Blume–Capel model on the checkerboard lattice, with J₁, J₂, J₃, h and D

The infinite checkerboard lattice consists of the integer points (x, y) with x + y odd, with metric R² = x² + y². Only symmetries that also keep the grid of points with x and y both even count. Each site has a spin S = 0 or ±1, and H = Σ J SᵢSⱼ + Σ D Sᵢ² − Σ h Sᵢ, counting each pair once, with couplings labelled by symmetry class.

class | R² | example | pairs per site
1 | 2 | (1,0) to (0,1) | 2
2 | 4 | (−1,0) to (1,0) | 1
3 | 8 | (−1,0) to (1,2) | 2

Bound the ground-state energy per site, E₀, for (J₁, J₂, J₃, h, D) = (3, 2, 2, 1, 3), (4, 1, 3, 19, 7), (4, 1, 1, 11, 5), (4, 1, 1, 19, 1), (3, 2, 1, 19, 5), (4, 1, 1, 16, 3) and (3, −3, 2, 7, 1).

With spatial averages M = ⟨S⟩, Q = ⟨S²⟩ and C = ⟨SᵢSⱼ⟩, the energy per site is E = 2J₁C₁ + J₂C₂ + 2J₃C₃ − hM + DQ. An inequality that holds in every state of a small cluster can be averaged over all the cluster's symmetry images. That makes it a linear constraint on these moments in any configuration, periodic or not. Below, a, b, c, … are the values on a cluster's sites, in order, and brackets give the classes of their pairs. Each step adds a constraint that the last optimum violates, and minimizes E again. The steps were picked from a wider search, with the final certificate known.

For (3, 2, 2, 1, 3), E = −M + 3Q + 6C₁ + 2C₂ + 4C₃. Term by term, E ≥ −13 at the moments (M, Q, C₁, C₂, C₃) = (1, 0, −1, −1, −1).
On the site a (1,0), the integer N = a has ⟨N⟩ = M and ⟨N²⟩ = Q, so N(N−1) ≥ 0 gives L₁ = −M + Q ≥ 0. It was −1 at the last optimum; now linear programming gives E ≥ −12 at (0, 0, −1, −1, −1).
On (−1,0), (1,0) [in class 2], (a+b)(a+b−1) ≥ 0 gives L₂ = −M + Q + C₂ ≥ 0. It was −1; now E ≥ −11 at (−1, 0, −1, −1, −1).
On the sites of L₂, (a+b)(a+b+1) ≥ 0 gives L₃ = M + Q + C₂ ≥ 0. It was −2; now E ≥ −10 at (0, 0, −1, 0, −1).
On (1,0), (0,1) [in class 1], (a+b)(a+b−1) ≥ 0 gives L₄ = −M + Q + C₁ ≥ 0. It was −1; now E ≥ −9 at (0, 1, −1, −1, −1).
On the straight row a (0,−1), b (1,0), c (2,1) [ab, bc in class 1; ac in 3], a² + c² + ab + 2ac + bc ≥ 0 in all 3³ states, so L₅ = Q + C₁ + C₃ ≥ 0. It was −1; now E ≥ −5 at (0, 1, −1, −1, 0).
On (−1,0), (1,0), (0,1) [ac, bc in 1; ab in 2], ab + ac + bc ≥ −1 in all 3³ states, so L₆ = 1 + 2C₁ + C₂ ≥ 0. It was −2; now E ≥ −3 at (2/3, 1, −1/3, −1/3, −2/3).
The certificate is E + 3 = L₂ + 4L₅ + L₆ + 2(1 − Q), in which no term is negative. From above, a search of periodic cells suggests S = −1 at (1,0), (0,1), (2,1), (1,2); otherwise S = +1, with periods (4,0), (0,4) (8-site 2×2 cell). Per cell SᵢSⱼ sums to 0 over 16, −8 over 8 and −16 over 16 pairs, and the moments are (0, 1, 0, −1, −1), so E₀ = −3.
Relative to the ordering energy (a uniformly random configuration’s energy minus this one’s), 2 + 3 = 5, the gap went 200%, 180%, 160%, 140%, 120%, 40%, 0, and dropping one constraint reopens it to 20% (L₂), 80% (L₅) or 40% (L₆). The simpler choice of S = −1 where y ≡ 0 mod 3; otherwise S = +1 (6-site cell) has moments (1/3, 1, −1/3, 1/3, −1/3), so the certificate's nonzero terms are L₂ = 1, L₅ = 1/3 and L₆ = 2/3, and it lies 1 + 4·(1/3) + 2/3 = 3 above the lower bound.

For (4, 1, 3, 19, 7), E = −19M + 7Q + 8C₁ + C₂ + 6C₃. With L₁ to L₆, E ≥ −18 at (1, 1, 0, 0, −1).
On the sites of L₂, −a − b + ab ≥ −1 in all 3² states, so L₇ = 1 − 2M + C₂ ≥ 0. It was −1; now E ≥ −17 at (1, 1, 0, 1, −1).
On the sites of L₅, (a+b+c−1)(a+b+c−2) ≥ 0 gives L₈ = 2 − 9M + 3Q + 4C₁ + 2C₃ ≥ 0. It was −6; now E ≥ −6 at (1/2, 1/2, 3/4, 0, −1).
On the sites of L₅, −2a − b − 2c + a² + c² + ab + 2ac + bc ≥ −1 in all 3³ states, so L₉ = 1 − 5M + 2Q + 2C₁ + 2C₃ ≥ 0. It was −1; now E ≥ −31/7 at (2/7, 5/7, −2/7, −3/7, −3/14).
On the square a (0,−1), b (−1,0), c (1,0), d (0,1) [ab, ac, bd, cd in 1; ad, bc in 2], N = a+b+c+d has ⟨N⟩ = 4M and ⟨N²⟩ = 4Q + 8C₁ + 4C₂, so (N−1)(N−2) ≥ 0 gives L₁₀ = 1 − 6M + 2Q + 4C₁ + 2C₂ ≥ 0. It was −9/7; now E ≥ −4 at (1/2, 1/2, 1/4, 0, 0).
The certificate is E + 4 = (1/3)L₇ + (1/3)L₈ + (8/3)L₉ + (1/3)L₁₀. Take S = +1 at (1,0), (0,1), (2,1), (1,2); otherwise S = 0, with periods (4,0), (0,4) (8-site 2×2 cell). Per cell SᵢSⱼ sums to 4 over 16, 0 over 8 and 0 over 16 pairs, which matches the optimum, so E₀ = −4.
Relative to the ordering energy, 14/3 + 4 = 26/3, the gap went 162%, 150%, 23%, 4.9%, 0, and dropping one constraint reopens it to 2.9% (L₇), 5.8% (L₈), 23% (L₉) or 4.9% (L₁₀). For general couplings the multipliers are D − J₁ − J₃ on L₁, (J₂ + h − 3J₁ − D)/3 on L₇, (h − 2J₂ − 3J₃ − D)/3 on L₈, (2J₂ + 6J₃ − h + D)/3 on L₉ and (3J₁ + 2J₂ − h + D)/6 on L₁₀. Varying J₂ alone, the proof holds for 0 ≤ J₂ ≤ 3/2. Below 0 the structure is beaten by S = −1 where y ≡ 0 mod 3; otherwise S = +1 (6-site cell), with moments (1/3, 1, −1/3, 1/3, −1/3).

For (4, 1, 1, 11, 5), E = −11M + 5Q + 8C₁ + C₂ + 2C₃. With L₁ to L₁₀, E ≥ −3 at (1/6, 1, −5/6, 2/3, −1/12).
On the sites of L₅, (a+b+c)(a+b+c−1) ≥ 0 gives L₁₁ = −3M + 3Q + 4C₁ + 2C₃ ≥ 0. It was −1; now E ≥ −5/2 at (1/3, 1, −2/3, 5/6, 1/3).
On the sites of L₅, −3a − 5b − 3c + a² + 3b² + c² + 4ab + 2ac + 4bc ≥ −2 in all 3³ states, so L₁₂ = 2 − 11M + 5Q + 8C₁ + 2C₃ ≥ 0. It was −4/3; now E ≥ −11/6 at (1/3, 1/3, 0, 1/6, 0).
The certificate is E + 11/6 = (1/6)L₉ + (1/2)L₁₀ + (1/4)L₁₁ + (7/12)L₁₂. Take S = +1 where y ≡ 0 mod 3; otherwise S = 0 (6-site cell). Per cell SᵢSⱼ sums to 0 over 12, 1 over 6 and 0 over 12 pairs, which matches the optimum, so E₀ = −11/6.
Relative to the ordering energy, 10/3 + 11/6 = 31/6, the gap went 23%, 13%, 0, and dropping one constraint reopens it to 12% (L₁₀), 2.6% (L₁₁) or 13% (L₁₂). Dropping just L₉ costs nothing. The simpler choice of S = +1 where x ≡ 1 mod 2; otherwise S = 0 (2-site cell) has moments (1/2, 1/2, 0, 1/2, 1/2), so the certificate's nonzero terms are L₉ = 1/2 and L₁₁ = 1, and it lies (1/6)·(1/2) + (1/4)·1 = 1/3 above the lower bound.

For (4, 1, 1, 19, 1), E = −19M + Q + 8C₁ + C₂ + 2C₃. With L₁ to L₁₂, E ≥ −78/7 at (6/7, 1, 5/28, 5/7, 1).
On the sites of L₄, (a+b−1)(a+b−2) ≥ 0 gives L₁₃ = 1 − 3M + Q + C₁ ≥ 0. It was −11/28; now E ≥ −51/5 at (7/10, 1, 1/10, 2/5, 9/20).
On the sites of L₄, −a − b + ab ≥ −1 in all 3² states, so L₁₄ = 1 − 2M + C₁ ≥ 0. It was −3/10; now E ≥ −9 at (1, 1, 1, 1, 0).
On (−1,0), (1,2) [in class 3], (a+b−1)(a+b−2) ≥ 0 gives L₁₅ = 1 − 3M + Q + C₃ ≥ 0. It was −1, but (3/5, 1, 1/5, 1/5, −1/5) still reaches −9.
On the sites of L₁₅, −a − b + ab ≥ −1 in all 3² states, so L₁₆ = 1 − 2M + C₃ ≥ 0. It was −2/5; now E ≥ −17/2 at (7/12, 3/4, 1/6, 1/6, 1/6).
The certificate is E + 17/2 = (1/2)L₁₀ + 6L₁₄ + 2L₁₆. Take S = −1 where y ≡ 1 mod 4; otherwise S = +1 (4-site cell). Per cell SᵢSⱼ sums to 0 over 8, 0 over 4 and 0 over 8 pairs, and the moments are (1/2, 1, 0, 0, 0), so E₀ = −17/2.
Relative to the ordering energy, 2/3 + 17/2 = 55/6, the gap went 29%, 19%, 5.5%, 5.5%, 0, and dropping one constraint reopens it to 5.5% (L₁₀), 19% (L₁₄) or 5.5% (L₁₆). The simpler choice of S = +1 where x ≡ 1 mod 2; otherwise S = 0 (2-site cell) has moments (1/2, 1/2, 0, 1/2, 1/2), so the certificate's nonzero term is L₁₆ = 1/2, and it lies 2·(1/2) = 1 above the lower bound.

For (3, 2, 1, 19, 5), E = −19M + 5Q + 6C₁ + 2C₂ + 2C₃. With L₁ to L₁₆, E ≥ −6 at (2/3, 2/3, 1/3, 1/3, 1/3).
On the sites of L₁₀, N = a+b+c+d has ⟨N⟩ = 4M and ⟨N²⟩ = 4Q + 8C₁ + 4C₂, so (N−2)(N−3) ≥ 0 gives L₁₇ = 3 − 10M + 2Q + 4C₁ + 2C₂ ≥ 0. It was −1/3; now E ≥ −17/3 at (2/3, 2/3, 1/3, 1/2, 1/3).
The certificate is E + 17/3 = 2L₁ + (1/3)L₈ + (2/3)L₁₄ + (4/3)L₁₆ + L₁₇. Take S = 0 where y ≡ 0 mod 3; otherwise S = +1 (6-site cell). Per cell SᵢSⱼ sums to 4 over 12, 3 over 6 and 4 over 12 pairs, which matches the optimum, so E₀ = −17/3.
Relative to the ordering energy, 10/3 + 17/3 = 9, the gap went 3.7%, 0, and dropping one constraint reopens it to 1.5% (L₈) or 3.7% (L₁₇). Dropping just L₁, L₁₄ or L₁₆ costs nothing. As C₂ = 1/2 − L₁ − 2L₁₄ + (1/2)L₁₇, any configuration within ε of E₀ has 1/2 − 3ε ≤ C₂ ≤ 1/2 + (1/2)ε.

For (4, 1, 1, 16, 3), E = −16M + 3Q + 8C₁ + C₂ + 2C₃. With L₁ to L₁₇, E ≥ −11/2 at (1/3, 1, −1/3, 1/6, −1/3).
On the square a (0,−1), b (−1,0), c (1,0), d (0,1), add these lines, whose means follow the arrows:
  −(a + b + c + d) → −4M
  ab + ac + bd + cd → 4C₁
  ad + bc → 2C₂
Over 3⁴ states the least sum is −2, so L₁₈ = 1 − 2M + 2C₁ + C₂ ≥ 0. It was −1/6; now E ≥ −65/12 at (5/12, 11/12, −1/6, 1/6, −1/6).
The certificate is E + 65/12 = (5/6)L₈ + (1/4)L₁₀ + (8/3)L₁₄ + (1/3)L₁₆ + (1/2)L₁₈. Take S = 0 at (1,4); S = −1 at (1,−2), (0,1), (2,1); otherwise S = +1, with periods (4,0), (2,6) (12-site cell). Per cell SᵢSⱼ sums to −4 over 24, 2 over 12 and −4 over 24 pairs, which matches the optimum, so E₀ = −65/12.
Relative to the ordering energy, 2 + 65/12 = 89/12, the gap went 1.1%, 0, and dropping one constraint reopens it to 1.1% (L₈), 0.56% (L₁₀), 9.2% (L₁₄), 1.1% (L₁₆) or 1.1% (L₁₈). As C₃ = −1/6 + (1/3)L₈ − (1/2)L₁₀ − (4/3)L₁₄ + (1/3)L₁₆ + L₁₈, any configuration within ε of E₀ has −1/6 − 2ε ≤ C₃ ≤ −1/6 + 2ε.

For (3, −3, 2, 7, 1), E = −7M + Q + 6C₁ − 3C₂ + 4C₃. With L₁ to L₁₈, E ≥ −23/3 at (1/3, 1, −1/3, 1, −1/3).
On a (−1,0), b (1,0), c (0,1), d (2,1), e (1,2), add:
  −(b + c + d + e) → −4M
  bc + bd + ce + de → 4C₁
  −2ab → −2C₂
  2ae → 2C₃
  cd − be → 0, in a further class 2′, with R² = 4
Over 3⁵ states the least sum is −4, so L₁₉ = 2 − 2M + 2C₁ − C₂ + C₃ ≥ 0. It was −2/3; now E ≥ −31/5 at (1/5, 3/5, 0, 1, −3/5).
On the sites of L₁₅, (a+b)(a+b−1) ≥ 0 gives L₂₀ = −M + Q + C₃ ≥ 0. It was −1/5; now E ≥ −6 at (1/3, 2/3, 0, 1, −1/3).
The certificate is E + 6 = 3L₁₉ + L₂₀. Take S = −1 at (1,0), (3,0), (0,1), (0,3); otherwise S = +1, with periods (4,0), (0,4) (8-site 2×2 cell). Per cell SᵢSⱼ sums to 0 over 16, 8 over 8 and −16 over 16 pairs, and the moments are (0, 1, 0, 1, −1), so E₀ = −6.
Relative to the ordering energy, 2/3 + 6 = 20/3, the gap went 25%, 3.0%, 0, and dropping one constraint reopens it to 25% (L₁₉) or 3.0% (L₂₀). The simpler choice of S = −1 where y ≡ 0 mod 3; otherwise S = +1 (6-site cell) has moments (1/3, 1, −1/3, 1/3, −1/3), so the certificate's nonzero term is L₂₀ = 1/3, and it lies 1/3 above the lower bound.

The searches whose results were kept took 0.6 s.